Building the Kantorovich potential of three electrons on 7 sites of a triangular lattice

A finite lattice model has three electrons, at most one per site. Along two unit vectors at 60°, the sites are A (2,0), B (1,1), C (2,1), D (1,2), E (2,2), F (0,3), G (1,3):

   A
  B C
   D E
  F G

The Coulomb pair energy 60/r is rounded to w = 60, 35, 30, 23 at squared distances r² = 1, 3, 4, 7. The mean occupations are ρ = A 0.2, B 0.3, C 0.3, D 0.7, E 0.3, F 0.9, G 0.3. A plan is a mixture of configurations (lists of occupied sites) with these means, and V is the least mean repulsion of any plan. No quantum state with these occupations has less.

The pair energies are
   B  C  D  E  F  G
A 60 60 35 30 23 23
B    60 60 35 35 30
C       60 60 30 35
D          60 60 60
E             35 60
F                60

Given any potential u on the sites, call a configuration's repulsion minus its sum of u its net energy. If c is the lowest of the 35 net energies, averaging gives V ≥ c + Σ u_i ρ_i. Start from the Fermi–Amaldi potential, 2/3 of Σ_{j≠i} w_ij ρ_j, rounded: u = A 65, B 82, C 85, D 89, E 84, F 63, G 92. The lowest is BCG, with c = 125 − 82 − 85 − 92 = −134, so V ≥ −134 + 234.9 = 100.9.

If every lowest configuration has at most k electrons in a set S, but ρ(S) > k, raising u on S by δ gains δ(ρ(S) − k), until a fuller configuration ties. Each step scans many sets for an S with a large gain. It lists the configurations that are lowest, then one that ties with them soonest and its present net energy.
1. S = CDF has ρ = 1.9 but gets 1 from BCG. CFG has 2 there, at 125 − 85 − 63 − 92 = −115, so δ = 19. Now u = (65, 82, 104, 108, 84, 82, 92), c = −153, V ≥ 118.
2. S = BDF has ρ = 1.9 but gets 1 from BCG, CFG. CDF has 2 there, at 150 − 104 − 108 − 82 = −144, so δ = 9. Now u = (65, 91, 104, 117, 84, 91, 92), c = −162, V ≥ 126.1.
3. S = DEFG has ρ = 2.2 but gets at most 2 from BCG, CDF, CFG. DEF has 3 there, at 155 − 117 − 84 − 91 = −137, so δ = 25. Now u = (65, 91, 104, 142, 109, 116, 117), c = −212, V ≥ 131.1.
4. S = BDFG has ρ = 2.2 but gets 2 from CDF, CFG, DEF. BDG has 3 there, at 150 − 91 − 142 − 117 = −200, so δ = 12. Now u = (65, 103, 104, 154, 109, 128, 129), c = −236, V ≥ 133.5.
5. S = A has ρ = 0.2 but gets none from BDG, CDF, CFG, DEF. ADG has 1 there, at 118 − 65 − 154 − 129 = −230, so δ = 6. Now u = (71, 103, 104, 154, 109, 128, 129), c = −236, V ≥ 134.7.
6. S = ABF has ρ = 1.4 but gets 1 from ADG, BDG, CDF, CFG, DEF. ADF has 2 there, at 118 − 71 − 154 − 128 = −235, so δ = 1. Now u = (72, 104, 104, 154, 109, 129, 129), c = −237, V ≥ 135.1.

The lowest configurations can now be mixed into ρ, and such a plan attains the bound:
probability | configuration | repulsion | sum of u
0.2 | ADF | 35 + 23 + 60 = 118 | 355
0.2 | CDF | 60 + 30 + 60 = 150 | 387
0.2 | DEF | 60 + 60 + 35 = 155 | 392
0.1 | BDG | 60 + 30 + 60 = 150 | 387
0.1 | BEF | 35 + 35 + 35 = 105 | 342
0.1 | BFG | 35 + 30 + 60 = 125 | 362
0.1 | CFG | 30 + 35 + 60 = 125 | 362
Hence V = 0.2·118 + 0.2·150 + 0.2·155 + 0.1·150 + 0.1·105 + 0.1·125 + 0.1·125 = 135.1, which is 40.92 below the mean field, Σ_{i<j} w_ij ρ_i ρ_j = 176.02. Relative to that 40.92, the gap was 84% initially, 42% after step 1, 9.8% after step 3 and 0.98% after step 5.

A state with this density exceeds V by its mean net energy above c. The next configurations are BDF (5 above), CDG (5 above), DFG (5 above), AFG (13 above), AEF (15 above) and BEG (20 above), which ties with one other. So any state with this density, quantum or classical, whose repulsion is at most 135.6 has at least 90% of its probability on the eight lowest ones.